Three lower bounds compared for a hindered plane rotor

(a) A plane rotor has H = −d²/dθ² + V with V = (1/2) cos θ + (1/5) cos 2θ, on 2π-periodic functions and in units of its rotational constant. E₀ is its lowest energy among states odd in θ. Bound E₀ by a solvable potential, by a factorization and by Temple's inequality.
(b) As in (a), with V = (1/2) cos θ + 2 cos 2θ.

Bounds are rounded outwards (lower ones down, upper ones up), and energy variances are rounded up. Gaps, percentages and ratios of misses come from the rounded numbers as printed.

(a) Writing ψ = f(θ) sin θ turns H into −∇² + V on f, where ∇²f = f″ + 2f′ cot θ, with weight sin²θ, and V gains the constant 1. With c = cos θ ∈ [−1, 1] and the constant 1 included, V = 2c²/5 + c/2 + 4/5.

Without V, level n is n(n + 2). Since
  V − 5/8 = 2c²/5 + c/2 + 7/40 = (2/5)(c + 5/8)² + 3/160 ≥ 0
min–max gives E₀ ≥ 5/8.

For real W(θ), integrating ‖f′ + Wf‖² by parts gives H = A†A + U, with A = d/dθ + W and U = V + div W − W², where div W = W′ + 2W cot θ. As A†A ≥ 0, E₀ ≥ inf U, and a number lies under U if the difference can be written with no negative term. With W = a sin θ, U = (a² + 2/5)c² + (3a + 1/2)c + 4/5 − a², and inf U is largest near a = −0.141. For W = −(1/6) sin θ,
  div W = −c/2 and W² = 1/36 − c²/36
  U = 77c²/180 + 139/180
  U − 139/180 = 77c²/180 ≥ 0
so E₀ ≥ 139/180 > 0.77222.

Let E₁ be the next level in this sector. Without V, level n is n(n + 2). Since
  V − 5/8 = 2c²/5 + c/2 + 7/40 = (2/5)(c + 5/8)² + 3/160 ≥ 0
min–max gives E₁ ≥ 3 + 5/8 = 29/8. If E₁ ≥ ρ, then (H − E₀)(H − ρ) ≥ 0, so a state of mean energy η < ρ and variance σ² gives Temple's bounds η − σ²/(ρ − η) ≤ E₀ ≤ η.

For f = 1 − c/6, (H − 1)f = −c³/15 + 19c²/60 + c/30 − 1/5. Averaging over the normalized measure, ⟨cⁿ⁺²⟩/⟨cⁿ⟩ = (n + 1)/(n + 4) and odd moments vanish, so ⟨c²⟩ = 1/4, ⟨c⁴⟩ = 1/8 and ⟨c⁶⟩ = 5/64. Then
  ‖f‖² = ⟨c²/36 − c/3 + 1⟩ = 1/144 + 1 = 145/144
  (f, (H − 1)f) = ⟨c⁴/90 − 43c³/360 + 14c²/45 + c/15 − 1/5⟩ = 1/720 + 7/90 − 1/5 = −29/240
  ‖(H − 1)f‖² = ⟨c⁶/225 − 19c⁵/450 + 23c⁴/240 + 43c³/900 − 113c²/900 − c/75 + 1/25⟩ = 1/2880 + 23/1920 − 113/3600 + 1/25 = 67/3200
so η = 1 + (−29/240)/(145/144) = 22/25 and σ² = (67/3200)/(145/144) − (3/25)² < 0.0064. Thus E₀ ≥ 22/25 − 0.0064/(29/8 − 22/25) = 12046/13725 > 0.87766.

So 0.87766 ≤ E₀ ≤ 0.88000, a gap of 0.19% of the height above the bottom of the well (1.24). Numerically (uncertified) E₀ ≈ 0.879177. On the same scale the lower bounds 0.62500, 0.77222 and 0.87766 miss it by 20%, 8.6% and 0.12%, and the upper by 0.066%. Here Temple's inequality comes 0.106957/0.001517 ≈ 71 times closer than the factorization.

(b) With c = cos θ ∈ [−1, 1] and the constant 1 included, V = 4c² + c/2 − 1.

Without V, level n is n(n + 2). Since
  V + 65/64 = 4c² + c/2 + 1/64 = 4(c + 1/16)² ≥ 0
min–max gives E₀ ≥ −65/64.

With W = (bc + a) sin θ, U = b²c⁴ + 2abc³ + (a² − b² + 4b + 4)c² + (−2ab + 3a + 1/2)c − a² − b − 1, and inf U is largest near a = −0.113 and b = −0.877. For W = (−7c/8 − 7/64) sin θ,
  div W = −7c²/2 − 21c/64 + 7/8 and W² = −49c⁴/64 − 49c³/256 + 3087c²/4096 + 49c/256 + 49/4096
  U = 49c⁴/64 + 49c³/256 − 1039c²/4096 − 5c/256 − 561/4096
  U + 43/256 = (c + 1/2)²[(49/64)(c − 3/8)² + 67/4096] + 21c²/4096 ≥ 0
so E₀ ≥ −43/256 > −0.1680.

Without V, level n is n(n + 2). Since
  V + 65/64 = 4c² + c/2 + 1/64 = 4(c + 1/16)² ≥ 0
min–max gives E₁ ≥ 3 − 65/64 = 127/64 > 15/8.

For f = 1 − c/10 − 2c²/5, Hf = −8c⁴/5 − 3c³/5 + 23c²/20 + 3c/10 − 1/5. Averaging over the normalized measure, ⟨cⁿ⁺²⟩/⟨cⁿ⟩ = (n + 1)/(n + 4) and odd moments vanish, so ⟨c²⟩ = 1/4, ⟨c⁴⟩ = 1/8, ⟨c⁶⟩ = 5/64 and ⟨c⁸⟩ = 7/128. Then
  ‖f‖² = ⟨4c⁴/25 + 2c³/25 − 79c²/100 − c/5 + 1⟩ = 1/50 − 79/400 + 1 = 329/400
  (f, Hf) = ⟨16c⁶/25 + 2c⁵/5 − 2c⁴ − 167c³/200 + 6c²/5 + 8c/25 − 1/5⟩ = 1/20 − 1/4 + 3/10 − 1/5 = −1/10
  ‖Hf‖² = ⟨64c⁸/25 + 48c⁷/25 − 83c⁶/25 − 117c⁵/50 + 641c⁴/400 + 93c³/100 − 37c²/100 − 3c/25 + 1/25⟩ = 7/50 − 83/320 + 641/3200 − 37/400 + 1/25 = 91/3200
so η = (−1/10)/(329/400) = −40/329 and σ² = (91/3200)/(329/400) − (40/329)² < 0.0198. Thus E₀ ≥ −40/329 − 0.0198/(15/8 + 40/329) > −0.1315.

So −0.1315 ≤ E₀ ≤ −0.1215, a gap of 0.53% of the height above the bottom of the well (1.89). Numerically (uncertified) E₀ ≈ −0.12253. On the same scale the lower bounds −1.0157, −0.1680 and −0.1315 miss it by 47%, 2.4% and 0.47%, and the upper by 0.054%. Here Temple's inequality comes 0.04547/0.00897 ≈ 5.1 times closer than the factorization.